How a potential on N8 polarizes the rest of 3-aminophenol

3-Aminophenol, C₆H₇NO, is the planar ring C(OH)–CH–C(NH₂)–CH–CH–CH, numbered 1 to 6 in that order, with O7 on C1 and N8 on C3. The ring atoms lie on a circle in the yz plane, with z pointing from its centre to C1 and numbers increasing from +z towards +y, and outside bonds are radial (120° angles within substituents, O–H turned towards the next ring atom). It has C1–C2 = 1.41, C2–C3 = 1.41, C3–C4 = 1.41, C4–C5 = 1.39, C5–C6 = 1.40, C6–C1 = 1.40, C1–O7 = 1.35, C3–N8 = 1.38, O–H = 0.97, C–H = 1.09 and N–H = 1.01 Å. Ĥ is the Coulomb Hamiltonian of 10 π electrons (48 more are frozen) in 8 orbitals: π₁² π₂² π₃² π₄² π₅² of Hartree–Fock (RHF) in cc-pVDZ, and the 3 virtual π combinations closest to the STO-3G space. Its rounded integrals define a finite-basis problem, not the continuum one. Energies are in Eh, with totals counted from E(RHF) = −360.617 Eh. The Fock levels are π₁ −0.582 (61% on O7), π₂ −0.516 (38% on N8), π₃ −0.424 (32% on N8), π₄ −0.316 (42% on C2), π₅ −0.277 (32% on C6), π₆ 0.250 (36% on C5), π₇ 0.268 (34% on C3) and π₈ 0.478. Percentages are uncertified weights of orbitals on atoms and, below, of vectors in excitations i → a of the RHF determinant (only the largest are listed).

ψ is the lowest of 1176 ¹A′ states (in Cs), with energy E₀. Let O_b be the number of π electrons on atom b, in Löwdin-orthogonalized projections of the valence STO-3G functions. Adding −εO_a to Ĥ, where a is N8, changes ⟨O_b⟩ by εR_b to first order. Bound R_b, first when b is C2. Bounds are rounded outwards. Widths are taken from the printed bounds; other table entries, intermediate steps and diagnostics use unrounded values.

As an exception, the self-response's ratio to the uncoupled one comes from the printed numbers. Its range is rounded outwards.

R_b = 2⟨f|K⁻¹|g⟩, where K = Ĥ − E₀, and f and g are the parts of O_aψ and O_bψ orthogonal to ψ. An untimed diagonalization, then verified, supplies ψ and the gap in K ⪰ Δ for each symmetry in which f has a part:
symmetry | states | lowest state | Δ | f consists of | ‖f‖ | ‖g‖ | ⟨f, g⟩
¹A′ | 1175 | 49% π₅ → π₆ | 0.238 | 26% π₂ → π₇ and 22% π₃ → π₇ | 0.3541 | 0.6042 | −0.0194

For any x and y, with residuals r = f − Kx and s = g − Ky, J = ⟨f, y⟩ + ⟨x, s⟩ is off by ⟨r|K⁻¹|s⟩. As ‖2K⁻¹ − 1/Δ‖ ≤ 1/Δ, R_b lies in 2J + (⟨r, s⟩ ± ‖r‖‖s‖)/Δ (Barnsley–Robinson). With x = y = 0 this is (−0.01940 ± 0.3541×0.6042)/0.238 ≈ [−0.99, 0.82]. Taking x = f/ω, with f's mean excitation energy ω = 0.482, and y likewise, gives −0.1356 + (6.345×10⁻⁵ ± 0.08862×0.1635)/0.238 ≈ [−0.20, −0.07]. Later rows make J stationary in larger spaces: the span of O_cψ over all atoms c, or excitations of the determinant. Widths are relative to the uncertified R_b = −0.145.
x and y | dimension | ms | 2J | centre shift | ± | R_b | relative width | R_a
x = y = 0 | 0 | 13 | 0 | −0.082 | 0.899 | [−0.99, 0.82] | 1250% | [0.00, 1.06]
x ∝ f, y ∝ g | 1 | 16 | −0.136 | 0.0003 | 0.061 | [−0.20, −0.07] | 90% | [0.520, 0.587]
span of all O_cψ | 7 | 13 | −0.1328 | −0.0125 | 0.0405 | [−0.186, −0.104] | 57% | [0.537, 0.573]
singles | 15 | 25 | −0.108 | −0.076 | 0.42 | [−0.61, 0.24] | 586% | [0.41, 1.02]
up to doubles | 135 | 27 | −0.126 | −0.045 | 0.265 | [−0.44, 0.10] | 372% | [0.47, 0.84]
up to triples | 465 | 38 | −0.1428 | −0.007 | 0.0296 | [−0.180, −0.120] | 41% | [0.541, 0.596]
up to quadruples | 900 | 76 | −0.1443 | −0.0016 | 0.0068 | [−0.153, −0.139] | 9.7% | [0.546, 0.557]
up to quintuples | 1125 | 110 | −0.144628 | −0.000111 | 0.000284 | [−0.14503, −0.14445] | 0.40% | [0.54780, 0.54852]

The 7 vectors made from the correlated ψ give an interval 6.6 times narrower than the 135 excitations of the determinant.

For all atoms, beside the uncertified sum over uncoupled RHF orbitals:
b | bonds from N8 | ⟨f, g⟩ | uncoupled | x ∝ f, y ∝ g | span of all O_cψ | up to quintuples | first of all the trial spaces to fix the sign
N8 | 0 | 0.1254 | 0.373 | [0.520, 0.587] | [0.537, 0.573] | [0.54780, 0.54852] | x ∝ f, y ∝ g
C3 | 1 | −0.0761 | −0.129 | [−0.25, −0.13] | [−0.213, −0.138] | [−0.17280, −0.17212] | x ∝ f, y ∝ g
C2 | 2 | −0.0194 | −0.093 | [−0.20, −0.07] | [−0.186, −0.104] | [−0.14503, −0.14445] | x ∝ f, y ∝ g
C4 | 2 | −0.0172 | −0.078 | [−0.18, −0.05] | [−0.167, −0.087] | [−0.12638, −0.12590] | x ∝ f, y ∝ g
C1 | 3 | −0.0004 | −0.002 | [−0.06, 0.07] | [−0.029, 0.043] | [0.00711, 0.00765] | up to quadruples
C5 | 3 | −0.0016 | −0.003 | [−0.06, 0.05] | [−0.037, 0.032] | [−0.00224, −0.00202] | up to quintuples
C6 | 4 | −0.0098 | −0.068 | [−0.16, −0.03] | [−0.143, −0.066] | [−0.10346, −0.10300] | x ∝ f, y ∝ g
O7 | 4 | −0.0009 | −0.001 | [−0.032, 0.017] | [−0.021, 0.007] | [−0.00709, −0.00659] | up to quadruples

Alternation of the sign with the number of bonds provably fails at C2, C4, C1, C6 and O7. The uncoupled estimate has the wrong sign at C1. By the best bounds on R_a, the self-response is 1.46 to 1.48 times the uncoupled one.